The best order of 6 unequal ions in a linear harmonic trap

6 classical particles move on the x axis: 2 of kind A (charge q = 2, trap energy x²), 1 of kind B (charge q = 3, trap energy 1.5x²), 2 of kind C (charge q = 4, trap energy 2x²) and 1 of kind D (charge q = 9, trap energy 4.5x²). A pair at distance r adds qq′/r. Find the order in the ground state, and enclose its energy E₀.

Bounds, including the cost of other orders, are rounded outwards (lower ones down, upper ones up), and the closest rival's energy down and its slack up. Percentages come from the printed bounds.

Clusters first. Write each trap energy as kx²/2. The k total 24, so Lagrange's identity bounds the trap energy below by Σ_pairs kk′r²/48, and each pair can be minimized alone.
pair | number | energy | best r | minimum
AA | 1 | (1/12)r² + 4/r | 2.884 | 2.0801
AB | 2 | (1/8)r² + 6/r | 2.884 | 3.1201
AC | 4 | (1/6)r² + 8/r | 2.884 | 4.1602
AD | 2 | (3/8)r² + 18/r | 2.884 | 9.3604
BC | 2 | (1/4)r² + 12/r | 2.884 | 6.2403
BD | 1 | (9/16)r² + 27/r | 2.884 | 14.0406
CC | 1 | (1/3)r² + 16/r | 2.884 | 8.3203
CD | 2 | (3/4)r² + 36/r | 2.884 | 18.7208
So E₀ ≥ 115.96. The sum of a triple's three such pair energies has the minimum (certified as below) ABA 9.173 (×1), ACA 11.339 (×2), ADA 21.939 (×1), ACB 14.832 (×4), ADB 28.158 (×2), ACC 18.283 (×2), ADC 34.342 (×4), BCC 23.101 (×1), BDC 42.029 (×2), CDC 49.651 (×1). Each pair lies in 4 triples, and dividing the total by 4 gives E₀ ≥ 125.04. The 15 clusters of 4, divided by 6, give 133.48. The 6 clusters of 5, divided by 4, give 139.98.

In a fixed order each pair energy is convex in x′ − x, so it lies above its tangent at trial positions, a constant force qq′/r². The particles then decouple. With G the net force on one from the others, minimizing kx²/2 − Gx gives E ≥ E_trial − Σ (kx − G)²/(2k) for that whole order. Take ABCDCA at −3.64, −2.48, −1.25, 0.43, 2.21, 3.53. For each later particle, a row gives the distance, the pair energy and the force on that particle.
A₁ | 1.16, 5.17241, 4.459 | 2.39, 3.34728, 1.4005 | 4.07, 4.4226, 1.0866 | 5.85, 1.36752, 0.2338 | 7.17, 0.55788, 0.0778
B₂ | 1.23, 9.7561, 7.9318 | 2.91, 9.27835, 3.1884 | 4.69, 2.55864, 0.5456 | 6.01, 0.99834, 0.1661
C₃ | 1.68, 21.42857, 12.7551 | 3.46, 4.62428, 1.3365 | 4.78, 1.67364, 0.3501
D₄ | 1.78, 20.22472, 11.3622 | 3.1, 5.80645, 1.873
C₅ | 1.32, 6.06061, 4.5914
particle | G | kx | slack
A₁ | −7.2577 | −7.28 | 0.00012
B₂ | −7.3729 | −7.44 | 0.00075
C₃ | −5.1094 | −5 | 0.0015
D₄ | 3.7949 | 3.87 | 0.00031
C₅ | 8.8867 | 8.84 | 0.00027
A₆ | 7.0584 | 7.06 | 6.4×10⁻⁷
The rows' pair energies sum to 14.86769 + 22.59143 + 27.72649 + 26.03117 + 6.06061, and the trap adds 48.66135. The minimum for ABCDCA is therefore in [145.9357, 145.9388].

trial for ABCDCA | lower | upper | gap/E₀
equal spacing 1.4 from −3.7, matched to the equilibrium | 123 | 150 | 19%
equilibrium rounded to 0.1 | 145.70 | 145.98 | 0.19%
equilibrium rounded to 0.01 | 145.9357 | 145.9388 | 0.0021%
equilibrium rounded to 0.001 | 145.938259 | 145.938332 | 5.0×10⁻⁵%
Measured from the final upper bound, the cluster bounds leave 21%, 14%, 8.5% and 4.1%.

The closest rival, ABDCCA, taken at −3.56, −2.37, −0.68, 0.99, 2.31, 3.6, has the unbalanced forces 0.016, 0.114, −0.174, 0.041, −0.058, 0.011, so it can't go below its energy less its slack, 146.051 − 0.005 = 146.046. Certifying all 90 orders (up to reflection) at their equilibria, in interval arithmetic, took 0.2 s. The table has the lowest 14 and the highest two.
rank | order | spacings | E, at least
1 | ABCDCA | 1.16, 1.22, 1.68, 1.78, 1.32 | 145.938322
2 | ABDCCA | 1.19, 1.68, 1.67, 1.32, 1.29 | 146.050
3 | AACDCB | 1.01, 1.12, 1.70, 1.74, 1.38 | 146.122
4 | ACBDCA | 1.29, 1.20, 1.55, 1.78, 1.32 | 146.136
5 | ACDCAB | 1.32, 1.78, 1.67, 1.07, 1.07 | 146.389
6 | ACCDAB | 1.29, 1.32, 1.67, 1.51, 1.11 | 146.416
7 | ACADCB | 1.29, 1.07, 1.41, 1.74, 1.38 | 146.421
8 | AACDBC | 1.01, 1.11, 1.69, 1.60, 1.32 | 146.574
9 | AADCCB | 1.05, 1.56, 1.66, 1.28, 1.35 | 146.589
10 | ACDACB | 1.32, 1.78, 1.39, 1.04, 1.35 | 146.598
11 | AABDCC | 1.00, 1.00, 1.58, 1.71, 1.45 | 146.624
12 | ABCDAC | 1.16, 1.22, 1.68, 1.47, 1.18 | 146.702
13 | ABADCC | 1.15, 0.98, 1.42, 1.71, 1.44 | 146.751
14 | ACADBC | 1.29, 1.07, 1.41, 1.60, 1.32 | 146.876
89 | CCBAAD | 1.38, 1.09, 0.83, 0.74, 1.37 | 152.52
90 | CCAABD | 1.38, 0.95, 0.72, 0.84, 1.53 | 152.66
The first equilibrium's energy is at most 145.938323. So 145.938322 ≤ E₀ ≤ 145.938323, and the ground state is ABCDCA. Any inequivalent order costs at least 0.11 more, about 0.075% of E₀.